# Superexchange as a rigorous lower bound: 6 electrons in 5 orbitals of acrolein with its H5–C1–C2–C3 dihedral at 0°

Acrolein (C₃H₄O, SMILES C=CC=O, with its heavy atoms numbered from the left), with its H5–C1–C2–C3 dihedral at 0°. Bond lengths in Å: C1–C2 1.33; C3–O 1.20. We keep 6 electrons in 5 atom-centred combinations of RHF/cc-pVDZ orbitals, and freeze the other 24. They are 1 = p(C3), 2 = p(O), 3 = p′(O), 4 = p(C1), 5 = p(C2). Only the Coulomb integrals (pp|qq) and the larger exchange integrals (pq|pq) are kept, and the mean field of the others is included in h.

H = Σ h_pq E_pq + ½ Σ (pq|rs) (E_pq E_rs − δ_qr E_ps), where E_pq = a†_p↑ a_q↑ + a†_p↓ a_q↓. It is defined by these rounded integrals, in units of 10 millihartree, with h_pq = h_qp and (pq|rs) = (qp|rs) = (rs|pq). Any others are zero.
h11 = −203, h22 = −282, h33 = −281, h44 = −134, h55 = −166, h12 = −17, h14 = 1, h15 = −13, h25 = 2, h45 = −15
(11|11) = 65, (11|22) = 38, (11|33) = 38, (11|44) = 20, (11|55) = 31, (22|22) = 81, (22|33) = 70, (22|44) = 15, (22|55) = 21, (33|33) = 75, (33|44) = 15, (33|55) = 22, (44|44) = 60, (44|55) = 34, (55|55) = 62
(23|23) = 4

Proved bounds are rounded outwards, and the gaps between them come from the printed numbers. Means, estimates and other approximate numbers below are rounded one at a time, so a list of them can miss its exact total in the last digit, and one that shows as zero may just be small. The bounds and gains that are used to compare choices come from unrounded coefficients, so a proof with rounded ones can differ from them. Choices that are combined are tuned again together, so their gains do not simply add.

The aim is to bound the lowest energy E of 6 electrons from below, starting from the limit of weak hopping. Write n_p = E_pp, T_pq = E_pq + E_qp and S_p for the spin in orbital p, with numbers in place of subscripts, as in T12.

## Charges, spins and hops

An exchange integral K = (pq|pq) contributes −2K S_p·S_q − ½ K n_p n_q, and also moves a pair between the occupations (n_p, n_q) = (2, 0) and (0, 2) with the amplitude K. Adding K to the energy of each of those two makes that pair hopping a square. Dropping these squares leaves
H ≥ D − 17 T12 + T14 − 13 T15 + 2 T25 − 15 T45 − 8 S2·S3,
where D depends only on the occupations. It is Σ h_pp n_p, plus (pp|pp) for each doubly occupied orbital, plus ((pp|qq) − ½ K) n_p n_q for each p < q, less K where they hold (2, 0) or (0, 2).

Writing the occupations of orbitals 1 to 5 in a row, D is lowest for 11211, where it is −827. If the hops t T_pq between two singly occupied orbitals lead to occupations that are higher by Δ and Δ′, second-order perturbation theory lowers their singlet by J ≈ 2t²/Δ + 2t²/Δ′. That is Anderson's superexchange, which is an estimate and not a bound.

| hop | t | rise in D | estimated J |
| --- | --- | --- | --- |
| T12 | −17 | 57 (to 20211), 9 (to 02211) | 74.36 |
| T14 | 1 | 42 (to 21201), 43 (to 01221) | 0.09 |
| T15 | −13 | 32 (to 21210), 33 (to 01212) | 20.80 |
| T25 | 2 | 24 (to 12210), 73 (to 10212) | 0.44 |
| T45 | −15 | 27 (to 11220), 27 (to 11202) | 33.33 |

## A trial state

H is small enough to diagonalize numerically, so we use the ground state to choose the total spin and up to six ways to pair the spins. Start from a spin state Φ with the occupations 11211, creating the electrons in the order of their orbitals. A bracket [pq] means that the spins of p and q are ↑↓ − ↓↑. Then mix in the hops, with amplitudes that are tuned between 0 and twice the estimate −t/Δ, and rounded:
Φ = 10[12][45] − [14][25]
X = 0.2 E12 + 0.66 E21 − 0.05 E41 + 0.28 E15 + 0.2 E51 − 0.17 E25 + 0.33 E45 + 0.4 E54
ψ = (1 + X + X²/2) Φ
Summing exactly over its determinants gives, for the main couplings and hops,
⟨S1·S2⟩ ≈ −0.48, ⟨S1·S5⟩ ≈ −0.05, ⟨S4·S5⟩ ≈ −0.54
⟨T12⟩ ≈ 1.58, ⟨T15⟩ ≈ 0.45, ⟨T45⟩ ≈ 1.59
The hops contribute −56.58 to its energy and the rest of H −815.41, both rounded up, so E ≤ −871.99.

## Completing the square on each hop

When orbitals p and q hold two electrons, T_pq connects only their singlet |s⟩ to |20⟩ and |02⟩, each with the amplitude √2. For any α, α′ > 0 take the vectors x = α|20⟩ + √2 t|s⟩ and y = α′|02⟩ + √2 t|s⟩. The nonnegative operator xx†/α + yy†/α′ is then that part of t T_pq, plus α|20⟩⟨20| + α′|02⟩⟨02| + J|s⟩⟨s|. When they hold one or three electrons, T_pq has the eigenvalues ±1, so t T_pq + |t| ≥ 0. Altogether,
t T_pq ≥ −F(n_p, n_q) − J |s⟩⟨s|, with J = 2t²/α + 2t²/α′,
where F(2, 0) = α, F(0, 2) = α′, F = |t| when n_p + n_q is odd, and F = 0 otherwise. On singly occupied orbitals |s⟩⟨s| = ¼ − S_p·S_q.

A larger α gives a smaller J, but it is taken from the energy of the ionic occupations, which mustn't sink below the rest. So α can be about Δ, less |t| for each other hop that the transfer leaves with an odd number of electrons, plus the spin energy that the transfer destroys. Occupations with two transfers limit the sum of two α, and at a fixed sum, Σ t²/α is least with each α in proportion to |t|. These values were tuned numerically, and each J is rounded up. To allow for rounding, the tuning for a proof keeps 1.5 millihartree to spare on all the occupations but those of Φ.

| hop | Σ of the sizes of the other hops at its ends | α | α′ | J |
| --- | --- | --- | --- | --- |
| T12 | 16 | 63 | 30 | 28.45 |
| T14 | 45 | 15 | 9.4 | 0.35 |
| T15 | 35 | 33 | 21 | 26.34 |
| T25 | 45 | 18 | 31 | 0.71 |
| T45 | 16 | 42 | 38 | 22.56 |

Now H is at least D − Σ F plus spin terms. These are −J/4 for each hop whose orbitals are both singly occupied, and the Heisenberg model
28.45 S1·S2 + 0.35 S1·S4 + 26.34 S1·S5 − 8 S2·S3 + 0.71 S2·S5 + 22.56 S4·S5

## Bounding the spins

In 11211 only orbitals 1, 2, 4 and 5 have spins, so concentrate on the couplings among those, and bound each of the others by itself. Each S_p·S_q lies between −¾ and ¼, which gives about −58.81. But a spin can't satisfy all its couplings at once, so split the model into clusters and bound each whole. Three spins with the couplings a, b and c have their lowest doublet at −(a + b + c)/4 − ½ √(a² + b² + c² − ab − bc − ca), because adding (a + b + c)/4 leaves an operator whose square is constant on doublets. The formula for three spins also gives the lowest singlet of four spins, with a, b, c = J12 + J34, J13 + J24, J14 + J23 in terms of their couplings. Every level of four spins that isn't a singlet appears among the four states with one spin down.

- 28.45 S1·S2 + 0.35 S1·S4 + 26.34 S1·S5 + 0.71 S2·S5 + 22.56 S4·S5 has a, b, c = 51.01, 1.06, 26.34, so the lowest singlet is near −41.23, the lowest state with one spin down near −25.11 and the state with all spins up near 19.60. It is at least −41.24.

With −J/4 for each hop between lone spins, summed and rounded down, the spin terms in 11211 are at least −41.24 − 19.61 = −60.85.

## Checking the occupations

An empty or doubly occupied orbital has no spin, so it drops out of its clusters, and what is left of each is bounded in the same way, rounding down. What remains is a classical problem: to find the lowest total among the 45 ways to occupy the orbitals. The closest contenders are these.

| occupations | D − D(11211) | Σ F | spin terms, at least | total |
| --- | --- | --- | --- | --- |
| 11211 | 0 | 0 | −60.85 | −60.85 |
| 02211 | 9 | 46 | −22.56 | −59.56 |
| 11220 | 27 | 58 | −28.46 | −59.46 |
| 02202 | 31 | 89 | 0 | −58 |
| 12120 | 32 | 91 | 0 | −59 |
| 02220 | 41 | 99.4 | 0 | −58.4 |
| 20220 | 79 | 138 | 0 | −59 |
| 20202 | 89 | 147 | 0 | −58 |

The other 37 have totals of at least −55.46. Hence E ≥ −827 − 60.85 = −887.85.

The lower bound is at most 15.86 below the upper bound. Evaluating each nonnegative part in ψ shows where that slack lies.

| part | slack |
| --- | --- |
| the squares for T12 | 2.23 |
| the squares for T15 | 5.34 |
| the squares for T45 | 1.99 |
| the squares for the weaker hops | 2.90 |
| the squares for pair hopping | 0.11 |
| the bounds on the spin terms | 0.67 |
| occupations whose total isn't the lowest | 2.62 |

## Letting α depend on the other orbitals

A transfer can cost much less once other electrons have moved, and a single α has to respect the cheapest case. The least rise in D for each of the main hops between lone spins, first from 11211 and then from any occupations with one electron at each of its ends, is: T12, 9 and −70; T14, 42 and 16; T15, 32 and 1; T25, 24 and −84; T45, 27 and 22.

The other orbitals' occupations commute with T_pq, so its squares may depend on them. When they differ from those in 11211, use other values β and β′ in place of α and α′. The singlet then costs 2t²/β + 2t²/β′, and any excess over J, rounded up, becomes F(1, 1).

With everything optimized again and nothing rounded, the bound would be about −886.84 without any β. From there, using β for one hop would gain (computed, not proved): T12, 1.03; T14, 0.01; T15, 2.60; T25, 0.02; T45, 0.58. Doing it for all of these would gain 2.92. A hop can help with others though not alone, so start from all of them, and leave out each in turn, smallest gain first, if nine tenths of that total remains. Do it for T12 and T15.

| hop | α | α′ | J | β, β′ and F(1, 1) |
| --- | --- | --- | --- | --- |
| T12 | 74 | 26 | 30.05 | 55, 30, 0 |
| T14 | 17 | 9.9 | 0.32 | none |
| T15 | 53 | 54 | 12.64 | 37, 19, 14.29 |
| T25 | 19 | 34 | 0.66 | none |
| T45 | 38 | 38 | 23.69 | none |

The clusters become
- 30.05 S1·S2 + 0.32 S1·S4 + 12.64 S1·S5 + 0.66 S2·S5 + 23.69 S4·S5 has a, b, c = 53.74, 0.98, 12.64, so the lowest singlet is near −40.84, the lowest state with one spin down near −18.91 and the state with all spins up near 16.84. It is at least −40.85.

With −J/4 for each hop between lone spins, summed and rounded down, the spin terms in 11211 are at least −40.85 − 16.84 = −57.69.

| occupations | D − D(11211) | Σ F | spin terms, at least | total |
| --- | --- | --- | --- | --- |
| 11211 | 0 | 0 | −57.69 | −57.69 |
| 12111 | 4 | 33.29 | −28.46 | −57.75 |
| 02211 | 9 | 42 | −23.7 | −56.7 |
| 11220 and one more with the same numbers | 27 | 54 | −30.06 | −57.06 |
| 02202 | 31 | 87 | 0 | −56 |
| 21210 and one more with the same numbers | 32 | 88 | 0 | −56 |
| 01212 | 33 | 89 | 0 | −56 |
| 02220 | 41 | 96.9 | 0 | −55.9 |
| 20211 | 57 | 90 | −23.7 | −56.7 |
| 20202 | 89 | 144 | 0 | −55 |

The other 33 have totals of at least −51. Hence E ≥ −827 − 57.75 = −884.75.

The lower bound is at most 12.76 below the upper bound. Evaluating each nonnegative part in ψ shows where that slack lies.

| part | slack |
| --- | --- |
| the squares for T12 | 2.62 |
| the squares for T15 | 3.35 |
| the squares for T45 | 2.45 |
| the squares for the weaker hops | 3.01 |
| the squares for pair hopping | 0.11 |
| the bounds on the spin terms | 0.01 |
| occupations whose total isn't the lowest | 1.21 |

## Result

So −884.75 ≤ E ≤ −871.99 is proved for this Hamiltonian. The window is 12.76 wide (about 128 millihartree). Diagonalizing in floating point gives E ≈ −874.30, which isn't part of the proof.

# The same method for 6 electrons in 5 orbitals of acrolein with its H5–C1–C2–C3 dihedral at 88°

Acrolein (C₃H₄O, SMILES C=CC=O, with its heavy atoms numbered from the left), turned about its C1–C2 bond so that the dihedral H5–C1–C2–C3 is 88° (from 0°). Bond lengths in Å: C1–C2 1.33; C3–O 1.20. We keep 6 electrons in 5 atom-centred combinations of RHF/cc-pVDZ orbitals, and freeze the other 24. They are 1 = p(C3), 2 = p(O), 3 = p′(O), 4 = p(C1), 5 = p(C2). Only the Coulomb integrals (pp|qq) and the larger exchange integrals (pq|pq) are kept, and the mean field of the others is included in h.

H = Σ h_pq E_pq + ½ Σ (pq|rs) (E_pq E_rs − δ_qr E_ps), where E_pq = a†_p↑ a_q↑ + a†_p↓ a_q↓. It is defined by these rounded integrals, in units of 10 millihartree, with h_pq = h_qp and (pq|rs) = (qp|rs) = (rs|pq). Any others are zero.
h11 = −205, h22 = −282, h33 = −281, h44 = −131, h55 = −167, h12 = −18, h15 = −14, h24 = 1, h25 = 2, h34 = −1, h35 = 1, h45 = −10
(11|11) = 64, (11|22) = 38, (11|33) = 37, (11|44) = 21, (11|55) = 32, (22|22) = 81, (22|33) = 70, (22|44) = 15, (22|55) = 21, (33|33) = 75, (33|44) = 15, (33|55) = 22, (44|44) = 60, (44|55) = 33, (55|55) = 61
(23|23) = 4

The aim is to bound the lowest energy E of 6 electrons from below, starting from the limit of weak hopping.

## Charges, spins and hops

An exchange integral K = (pq|pq) contributes −2K S_p·S_q − ½ K n_p n_q, and also moves a pair between the occupations (n_p, n_q) = (2, 0) and (0, 2) with the amplitude K. Adding K to the energy of each of those two makes that pair hopping a square. Dropping these squares leaves
H ≥ D − 18 T12 − 14 T15 + T24 + 2 T25 − T34 + T35 − 10 T45 − 8 S2·S3,
where D depends only on the occupations. It is Σ h_pp n_p, plus (pp|pp) for each doubly occupied orbital, plus ((pp|qq) − ½ K) n_p n_q for each p < q, less K where they hold (2, 0) or (0, 2).

Writing the occupations of orbitals 1 to 5 in a row, D is lowest for 11211, where it is −828.

| hop | t | rise in D | estimated J |
| --- | --- | --- | --- |
| T12 | −18 | 54 (to 20211), 11 (to 02211) | 70.91 |
| T15 | −14 | 29 (to 21210), 32 (to 01212) | 25.77 |
| T24 | 1 | 26 (to 12201), 81 (to 10221) | 0.10 |
| T25 | 2 | 25 (to 12210), 71 (to 10212) | 0.43 |
| T34 | −1 | 77 (to 11121) | none |
| T35 | 1 | 66 (to 11112) | none |
| T45 | −10 | 32 (to 11220), 23 (to 11202) | 14.95 |

## A trial state

H is small enough to diagonalize numerically, so we use the ground state to choose the total spin and up to six ways to pair the spins. Start from a spin state Φ with the occupations 11211, creating the electrons in the order of their orbitals. A bracket [pq] means that the spins of p and q are ↑↓ − ↓↑. Then mix in the hops, with amplitudes that are tuned between 0 and twice the estimate −t/Δ, and rounded:
Φ = 5[12][45] − [14][25]
X = 0.23 E12 + 0.64 E21 + 0.36 E15 + 0.24 E51 − 0.08 E24 − 0.02 E42 − 0.16 E25 + 0.02 E43 − 0.03 E53 + 0.22 E45 + 0.37 E54
ψ = (1 + X + X²/2) Φ
Summing exactly over its determinants gives, for the main couplings and hops,
⟨S1·S2⟩ ≈ −0.45, ⟨S1·S5⟩ ≈ −0.10, ⟨S4·S5⟩ ≈ −0.54
⟨T12⟩ ≈ 1.57, ⟨T15⟩ ≈ 0.65, ⟨T45⟩ ≈ 1.37
The hops contribute −51.66 to its energy and the rest of H −816.55, both rounded up, so E ≤ −868.21.

## Completing the square on each hop

These values were tuned numerically, and each J is rounded up.

| hop | Σ of the sizes of the other hops at its ends | α | α′ | J |
| --- | --- | --- | --- | --- |
| T12 | 17 | 59 | 34 | 30.05 |
| T15 | 31 | 38 | 24 | 26.65 |
| T24 | 31 | 1.7 | 2.6 | 1.95 |
| T25 | 44 | 8.5 | 54 | 1.09 |
| T34 | 12 | 0.44 | 47 | 4.59 |
| T35 | 27 | 0.64 | 44 | 3.18 |
| T45 | 19 | 34 | 22 | 14.98 |

A hop that has an odd number of electrons in 11211 itself would lose a whole |t| there. But its two values of F need only have a product of at least t², so move most of the cost to the other side:
T34: F(1, 2) = 16 and F(2, 1) = 0.07
T35: F(1, 2) = 15 and F(2, 1) = 0.07

Now H is at least D − Σ F plus spin terms. These are −J/4 for each hop whose orbitals are both singly occupied, and the Heisenberg model
30.05 S1·S2 + 26.65 S1·S5 − 8 S2·S3 + 1.95 S2·S4 + 1.09 S2·S5 + 4.59 S3·S4 + 3.18 S3·S5 + 14.98 S4·S5

## Bounding the spins

In 11211 only orbitals 1, 2, 4 and 5 have spins, so concentrate on the couplings among those, and bound each of the others by itself. Each S_p·S_q lies between −¾ and ¼, which gives about −56.04. But a spin can't satisfy all its couplings at once, so split the model into clusters and bound each whole.

- 30.05 S1·S2 + 26.65 S1·S5 + 1.95 S2·S4 + 1.09 S2·S5 + 14.98 S4·S5 has a, b, c = 45.03, 1.09, 28.6, so the lowest singlet is near −37.91, the lowest state with one spin down near −25.78 and the state with all spins up near 18.68. It is at least −37.91.

With −J/4 for each hop between lone spins, summed and rounded down, the spin terms in 11211 are at least −37.91 − 18.68 = −56.59.

## Checking the occupations

What remains is a classical problem: to find the lowest total among the 45 ways to occupy the orbitals. The closest contenders are these.

| occupations | D − D(11211) | Σ F | spin terms, at least | total |
| --- | --- | --- | --- | --- |
| 11211 | 0 | 0.14 | −56.59 | −56.73 |
| 12111 | 5 | 21 | −40.17 | −56.17 |
| 02211 | 11 | 51.14 | −14.99 | −55.13 |
| 02202 | 29 | 82.14 | 0 | −53.14 |
| 02112 | 35 | 84 | −4.6 | −53.6 |
| 12120 | 38 | 91.5 | 0 | −53.5 |
| 20220 | 81 | 134.24 | 0 | −53.24 |
| 20202 | 82 | 135.44 | 0 | −53.44 |

The other 37 have totals of at least −49.7. Hence E ≥ −828 − 56.73 = −884.73.

The lower bound is at most 16.52 below the upper bound.

| part | slack |
| --- | --- |
| the squares for T12 | 2.16 |
| the squares for T15 | 4.78 |
| the squares for T45 | 2.18 |
| the squares for the weaker hops | 2.18 |
| the squares for pair hopping | 0.14 |
| the bounds on the spin terms | 0.43 |
| occupations whose total isn't the lowest | 4.65 |

## Letting α depend on the other orbitals

The least rise in D for each of the main hops between lone spins, first from 11211 and then from any occupations with one electron at each of its ends, is: T12, 11 and −72; T15, 29 and 0; T24, 26 and −79; T25, 25 and −83; T45, 23 and 18.

The other orbitals' occupations commute with T_pq, so its squares may depend on them. When they differ from those in 11211, use other values β and β′ in place of α and α′.

With everything optimized again and nothing rounded, the bound would be about −883.42 without any β. From there, using β for one hop would gain (computed, not proved): T12, 2.43; T15, 2.97; T24, 1.15; T25, 0.03; T45, 1.66. Doing it for all of these would gain 4.27. A hop can help with others though not alone, so start from all of them, and leave out each in turn, smallest gain first, if nine tenths of that total remains. Do it for T12 and T15.

| hop | α | α′ | J | β, β′ and F(1, 1) |
| --- | --- | --- | --- | --- |
| T12 | 73 | 30 | 30.48 | 53, 30, 3.35 |
| T15 | 46 | 51 | 16.21 | 42, 24, 9.46 |
| T24 | 1.4 | 2.6 | 2.2 | none |
| T25 | 9.7 | 55 | 0.98 | none |
| T34 | 1.2 | 56 | 1.71 | none |
| T35 | 1.6 | 80 | 1.28 | none |
| T45 | 31 | 22 | 15.55 | none |

T34: F(1, 2) = 15 and F(2, 1) = 0.07
T35: F(1, 2) = 19 and F(2, 1) = 0.06

The clusters become
- 30.48 S1·S2 + 16.21 S1·S5 + 2.2 S2·S4 + 0.98 S2·S5 + 15.55 S4·S5 has a, b, c = 46.03, 0.98, 18.41, so the lowest singlet is near −36.03, the lowest state with one spin down near −21.40 and the state with all spins up near 16.36. It is at least −36.03.

With −J/4 for each hop between lone spins, summed and rounded down, the spin terms in 11211 are at least −36.03 − 16.36 = −52.39.

| occupations | D − D(11211) | Σ F | spin terms, at least | total |
| --- | --- | --- | --- | --- |
| 11211 | 0 | 0.13 | −52.39 | −52.52 |
| 12111 | 5 | 30.46 | −26.83 | −52.29 |
| 02211 | 11 | 47.13 | −15.56 | −51.69 |
| 11202 | 23 | 43.55 | −30.48 | −51.03 |
| 21210 | 29 | 77.67 | −2.2 | −50.87 |
| 11220 | 32 | 52.95 | −30.48 | −51.43 |
| 01212 | 32 | 81.07 | −2.2 | −51.27 |
| 02112 | 35 | 84 | −1.72 | −50.72 |
| 20211 | 54 | 90.13 | −15.56 | −51.69 |
| 12012 | 73 | 124 | 0 | −51 |

The other 35 have totals of at least −50.7. Hence E ≥ −828 − 52.52 = −880.52.

The lower bound is at most 12.31 below the upper bound.

| part | slack |
| --- | --- |
| the squares for T12 | 1.96 |
| the squares for T15 | 2.93 |
| the squares for T45 | 2.47 |
| the squares for the weaker hops | 2.48 |
| the squares for pair hopping | 0.14 |
| the bounds on the spin terms | 0.01 |
| occupations whose total isn't the lowest | 2.32 |

## Result

So −880.52 ≤ E ≤ −868.21 is proved for this Hamiltonian. The window is 12.31 wide (about 123 millihartree). Diagonalizing in floating point gives E ≈ −870.11, which isn't part of the proof.